Band minimum with Rashba spin–orbit coupling, in a square lattice with plane group p4gm

A spin-½ particle in the infinite plane has H = p² + 0.8 p₁σy − 0.8 p₂σx + V, where p₁ and p₂ are the components of −i∇ along ∇x and across it (on the side of ∇y), and

V = 1.5 C₁ − C₂
C₁ = sin 2x sin y − sin x sin 2y
C₂ = cos 4x + cos 4y

Lengths are in units of a/2π and energies of (2πħ/a)²/2m, for a square of side a. Reciprocal vectors G = (h, j) have integer entries, and |G|² = h² + j². Bound its least energy E₁ over all Bloch vectors.

Bounds are rounded outwards (lower ones down, upper ones up), and squared distances are rounded up. Percentages come from the printed numbers.

Term by term V ≥ −(1.5×2 + 1×2) = −5, and subdividing the cell proves V ≥ v = −2.55. First bound E₀, the least energy of p² + V, whose eigenfunction is positive and so fully symmetric.

function | t = p² | mean square
f₁ = 1 | 0 | 1
f₂ = cos x cos y | 2 | 1/4
f₃ = cos 2x + cos 2y | 4 | 1
f₄ = sin 2x sin y − sin x sin 2y | 5 | 1/2
f₅ = cos 3x cos y + cos x cos 3y | 10 | 1/2
f₆ = sin 3x sin 2y − sin 2x sin 3y | 13 | 1/2
f₇ = cos 4x + cos 4y | 16 | 1
f₈ = cos 3x cos 3y | 18 | 1/4
f₉ = cos 4x cos 2y + cos 2x cos 4y | 20 | 1/2
f₁₀ = sin 5x sin 2y − sin 2x sin 5y | 29 | 1/2
f₁₁ = sin 6x sin y − sin x sin 6y | 37 | 1/2

C₁f₁ = f₄
C₂f₁ = f₇
Vf₁ = 1.5 f₄ − f₇
C₁f₄ = (1/2) f₁ − (1/2) f₂ − (1/4) f₃ + (1/2) f₅ − (1/4) f₇ − (1/2) f₈ + (1/4) f₉
C₂f₄ = −(1/2) f₄ + (1/2) f₆ − (1/2) f₁₀ + (1/2) f₁₁
Vf₄ = 0.75 f₁ − 0.75 f₂ − 0.375 f₃ + 0.5 f₄ + 0.75 f₅ − 0.5 f₆ − 0.375 f₇ − 0.75 f₈ + 0.375 f₉ + 0.5 f₁₀ − 0.5 f₁₁

Orthogonal to f₁ and f₄, p² + V ≥ t + v ≥ 2 − 2.55 = −0.55. So E = −0.622 is a lower bound if the Schur complement of p² + V − E on f₁ and f₄ is nonnegative. Each other function lowers that by at most the product of its couplings over t + v − E, which leaves [[a, b], [b, c]], with
a = 0.622 − 1/14.072 ≥ 0.5509
c = 3.061 − 0.140625/0.072 − 0.140625/2.072 − 0.28125/8.072 − 0.125/11.072 − 0.140625/14.072 − 0.140625/16.072 − 0.0703125/18.072 − 0.125/27.072 − 0.125/35.072 ≥ 0.963
|b| = |0.75 − 0.375/14.072| ≤ 0.7234
As a > 0 and ac ≥ b², E₀ ≥ −0.622. From above, f₁ + u f₄ has energy (1.5 u + 2.75 u²)/(1 + 0.5 u²), and u = −0.26 gives E₀ ≤ −0.197. More functions give −0.2561 ≤ E₀ ≤ −0.2560.

Without V the least energy is min [p² − 0.8 |p|] = −0.16, so E₁ ≥ −2.710. Multiplying the minimizing spinor plane wave by that eigenfunction gives E₁ ≤ E₀ − 0.16 ≤ −0.416. Completing squares, H = (p₁ + 0.4σy)² + (p₂ − 0.4σx)² − 0.32 + V. A gauge field, even a matrix one, can't bring the kinetic energy below that of the spinor's modulus, so this diamagnetic inequality gives E₁ ≥ E₀ − 0.32 ≥ −0.577. Or give a share s of p² to the spin terms and the rest to V, and add the two parts' least energies. These rows include the best of s = 0.1, 0.2, …, 0.9:

s | spin part ≥ | lattice part ≥ | E₁ ≥
0.3 | −0.534 | −0.350 | −0.884
0.5 | −0.320 | −0.461 | −0.781
0.7 | −0.229 | −0.671 | −0.900

V's symmetries, with the spin turned to match, and time reversal leave 1/8 of the zone, a triangle with corners Γ = (0, 0), X = (1/2, 0) and M = (1/2, 1/2). Keep 354 spinor waves, and use H ≥ p² − 0.8 |p| − 2.55 on the rest, with |p| ≥ |G| − max |k|, in a Schur complement at energy 0.5, to get a lower matrix. Cut the domain into cells, and let μ be the lower matrix's least eigenvalue at k, which is at most the lowest band there. For any point c, μ − |k − c|² is concave in k, so its least value at the corners bounds the whole cell. With rounded entries, eight triangles give E₁ ≥ −0.439:

corners | μ there | c | squared distance to c | least difference
Γ, (1/4, 0), (1/4, 1/4) | −0.288, −0.410, −0.429 | (0.25, 0.16) | 0.089, 0.026, 0.009 | −0.438
(1/4, 0), (3/8, 1/8), (1/4, 1/8) | −0.410, −0.431, −0.418 | (0.35, 0.1) | 0.020, 0.002, 0.011 | −0.433
(1/4, 0), X, (3/8, 1/8) | −0.410, −0.423, −0.431 | (0.4, 0.06) | 0.027, 0.014, 0.005 | −0.437
(1/4, 1/8), (3/8, 1/8), (1/4, 1/4) | −0.418, −0.431, −0.429 | (0.32, 0.18) | 0.008, 0.007, 0.010 | −0.439
(1/4, 1/4), (3/8, 1/8), (3/8, 1/4) | −0.429, −0.431, −0.429 | (0.32, 0.18) | 0.010, 0.007, 0.008 | −0.439
(1/4, 1/4), (1/2, 1/4), M | −0.429, −0.409, −0.348 | (0.34, 0.25) | 0.009, 0.026, 0.089 | −0.438
(3/8, 1/8), X, (1/2, 1/4) | −0.431, −0.423, −0.409 | (0.44, 0.1) | 0.005, 0.014, 0.027 | −0.437
(3/8, 1/4), (3/8, 1/8), (1/2, 1/4) | −0.429, −0.431, −0.409 | (0.38, 0.18) | 0.005, 0.004, 0.020 | −0.435

Ritz's value at about (0.402, 0), found by the bisection below, gives E₁ ≤ −0.430901. The slack is the distance to the best upper bound, as a share of E₀ − E₁ ≈ 0.175. Now bisect the worst cell repeatedly, each half keeping its parent's bound if that is better. Here the corner values and distances aren't rounded.

method | E₁ ≥ | slack | time
diamagnetic | −0.577 | 83% | –
sharing, s = 0.5 | −0.781 | 200% | –
one triangle | −0.467 | 21% | 0.2 s
eight triangles | −0.4374 | 3.7% | 2.0 s
30 triangles | −0.4320 | 0.63% | 7.9 s
120 triangles | −0.430924 | 0.013% | 29 s

So −0.430924 ≤ E₁ ≤ −0.430901. At Γ the band is at least −0.288, so the minimum isn't there. The spin terms gain between 1.09 and 1.10 times what they do without V. At other couplings:

spin–orbit terms times | E₀ − E₁ | without V | a near-best k
0.5 | [0.043, 0.044] | 0.040 | (0.20, 0)
1 | [0.174, 0.175] | 0.160 | (0.40, 0)
1.5 | [0.398, 0.399] | 0.360 | (0.39, 0)